Inner projections for two electrons on a sphere, with truncated Coulomb repulsion

Two electrons on the surface of a sphere in ℝ³ have H = −½(∇₁² + ∇₂²) + V, with V = 1/(0.5 + r) along the chord r, for unit radius. E is the lowest level of symmetry ³D°, whose states are functions of r times (x₁y₂ − x₂y₁)(z₁ + z₂) + (x₁z₂ − x₂z₁)(y₁ + y₂).

Bounds are rounded outwards (lower ones down, upper ones up). Gaps come from the printed numbers.

Write the state as f(r) times the free state with orbital momenta 1 and 2. On f, H = 4 + K + V, and means ⟨…⟩ have the weight r³(4 − r²)² on [0, 2]. Here Krᵏ = ¼k(k + 8) rᵏ − k(k + 2) rᵏ⁻², so Kr² = −8 + 5r² and Kr³ = −15r + (33/4)r³. Its levels are 0, 5, 12, … ⟨Krᵏ⟩ = 0 and ⟨r⟩ = 128/105 give ⟨r²⟩ = 8/5, ⟨r³⟩ = 512/231, ⟨r⁴⟩ = 16/5, ⟨r⁵⟩ = 2048/429, ⟨r⁶⟩ = 256/35 and ⟨r⁷⟩ = 8192/715.

Schwarz's inequality gives V ≥ |g⟩⟨g|/⟨g²/V⟩ for any g. Choosing g = (K − ε)f makes this weaker repulsion solvable: it lifts as many of K's levels above ε as the quadratic form G = ⟨fg⟩ + ⟨g²/V⟩ has negative directions. Try f = 1, with Kf = 0 and 1/V = 0.5 + r:
⟨(0.5 + r)f²⟩ = ⟨1/2 + r⟩ = 1/2 + 128/105 = 361/210.
So G = (361/210)ε² − ε, negative from 0 to 0.582. Hence E − 4 ≥ 0.581.

At ε = 0.604, one level must be lifted:
f = 1 + 0.071r² − 0.02r³
g = −1.172 + 0.3r + 0.312116r² − 0.15292r³
⟨fg⟩ ≈ ⟨−1.172 + 0.3r + 0.228904r² − 0.10818r³ + 0.01616024r⁴ − 0.01709964r⁵ + 0.0030584r⁶⟩ ≈ −0.687364
⟨g²/V⟩ ≈ ⟨0.686792 + 1.021984r − 1.024r² − 0.3687429r³ + 0.5485463r⁴ − 0.04206438r⁵ − 0.08376529r⁶ + 0.02338453r⁷⟩ ≈ 0.686718.
G ≈ −0.000646 < 0, so E − 4 ≥ 0.604. Bazley's projection on 1, 2, 4, 8 and 16 of K's eigenfunctions gives 0.581, 0.6012, 0.60473, 0.605095 and 0.60511593.

Building f from the first n of 1, r², r³, …, with Rayleigh–Ritz in the same, encloses E − 4. Gaps are relative to V's shift of this level, about 0.605.
n | lower | upper | gap | time
2 | 0.6012 | 0.6054 | 0.69% | 10 ms
3 | 0.60458 | 0.60514 | 0.093% | 10 ms
4 | 0.605047 | 0.605119 | 0.012% | 20 ms
6 | 0.6051153 | 0.6051166 | 0.00021% | 30 ms
8 | 0.605116559 | 0.605116581 | 3.6×10⁻⁶% | 40 ms
So 4.605116559 ≤ E ≤ 4.605116581.